Spectral gap of a quantum graph with 14 vertices and 19 wires

The wires are AB, CE, FH, GL, IL of length 1; BD, CD, DE, EG, EH, FI, GK, IJ, JK, KN of length 2; BC, EF, HM, JL of length 3. The Hamiltonian is −d²/dx², with ψ continuous and outgoing slopes that add up to zero at each vertex, so λ₁ = 0. Bound the gap λ₂. Then enclose the next levels.

Bounds are rounded outwards (lower ones down, upper ones up). Percentages and ratios come from the printed bounds.

Cutting AB, HM or KN disconnects the graph, so rearrangement compares it only with an interval of the same length 37 (Nicaise): λ₂ ≥ π²/1369 ≥ 0.00720.

From above, take ψ linear on each wire, with A = 12, B = 12, C = 8, D = 9, E = 4, F = 0, G = −5, H = 2, I = −6, J = −9, K = −10, L = −7, M = 3, N = −12.

wire | ℓ | ∫ψ′² | ∫ψ | ∫ψ²
AB | 1 | 0 | 12 | 144
BC | 3 | 16/3 | 30 | 304
BD | 2 | 9/2 | 21 | 222
CD | 2 | 1/2 | 17 | 434/3
CE | 1 | 16 | 6 | 112/3
DE | 2 | 25/2 | 13 | 266/3
EF | 3 | 16/3 | 6 | 16
EG | 2 | 81/2 | −1 | 14
EH | 2 | 2 | 6 | 56/3
FH | 1 | 4 | 1 | 4/3
FI | 2 | 18 | −6 | 24
GK | 2 | 25/2 | −15 | 350/3
GL | 1 | 4 | −6 | 109/3
HM | 3 | 1/3 | 15/2 | 19
IJ | 2 | 9/2 | −15 | 114
IL | 1 | 1 | −13/2 | 127/3
JK | 2 | 1/2 | −19 | 542/3
JL | 3 | 4/3 | −24 | 193
KN | 2 | 2 | −22 | 728/3
all | 37 | 809/6 | 5 | 5878/3

With its mean removed, λ₂ ≤ (809/6)/(5878/3 − 5²/37) = 29933/434822 ≤ 0.06884.

On all such functions, ∫ψ′² − 0.066∫ψ² has the diagonal (0.978, 1.701, 1.701, 1.368, 2.613, 1.701, 1.89, 1.701, 1.89, 1.179, 1.368, 2.223, 0.2673, 0.456) and the off-diagonals −1.011 for ℓ = 1, −0.522 for ℓ = 2 and −0.3663 for ℓ = 3. Of its pivots 0.978, 0.656, 1.50, 0.511, −0.317, 2.12, 2.58, 2.11, 1.74, 1.02, 0.990, 0.571, 0.195, 0.029, one is negative, so these functions' gap exceeds 0.066. The rest of a general ψ vanishes at the vertices, adds its energy without a cross term, and costs at least π²/9. By Cauchy–Schwarz, 1/λ₂ ≤ 1/0.066 + 9/π², so λ₂ ≥ 0.06225. Dividing the wires into equal elements, the same two arguments give:

length | nodes | lower | upper | width/upper | time
1 | 32 | 0.06621 | 0.06667 | 0.69% | 1 ms
1/2 | 69 | 0.06627 | 0.06639 | 0.18% | 3 ms
1/4 | 143 | 0.066292 | 0.066321 | 0.044% | 10 ms
1/8 | 291 | 0.0662963 | 0.0663034 | 0.011% | 50 ms

On a wire of length ℓ, a solution of energy k² is fixed by its end values, which allows an exact count. The number of levels below k² is Σ⌊kℓ/π⌋ plus the number of negative Gaussian pivots of the vertex matrix with diagonal Σ cot kℓ and off-diagonals −1/sin kℓ.

Here every kℓ is below π, so only the pivots count.

k | pivots, A to N | count
0.25748 | 3.80, 2.53, 5.78, 1.92, −1.69, 7.81, 9.40, 7.50, 6.71, 3.95, 3.81, 2.01, 0.728, 9.7×10⁻⁵ | 1
0.25749 | 3.80, 2.53, 5.78, 1.92, −1.69, 7.81, 9.40, 7.50, 6.71, 3.95, 3.81, 2.00, 0.728, −0.00021 | 2

The count alone gives 0.0662959 ≤ λ₂ ≤ 0.0663012, and its lower bound is 9.2 times the first one. The elements' best lower bound is sharper, so in all 0.0662963 ≤ λ₂ ≤ 0.0663012.

The same count encloses the next levels, here beside Friedlander's lower bound (nπ/74)² and the levels ((n − 1)π/37)² of an interval, which are no bound in general.

n | Friedlander | interval | lower | upper
3 | 0.0162 | 0.0288 | 0.1252 | 0.1253
4 | 0.0288 | 0.0649 | 0.2755 | 0.2756
5 | 0.0450 | 0.115 | 0.3565 | 0.3566
6 | 0.0648 | 0.180 | 0.5416 | 0.5417
7 | 0.0883 | 0.260 | 0.6778 | 0.6779
8 | 0.115 | 0.353 | 0.8275 | 0.8277
9 | 0.145 | 0.461 | 0.8917 | 0.8918
10 | 0.180 | 0.584 | 1.018 | 1.019
11 | 0.218 | 0.721 | 1.096 | 1.097
12 | 0.259 | 0.872 | 1.258 | 1.259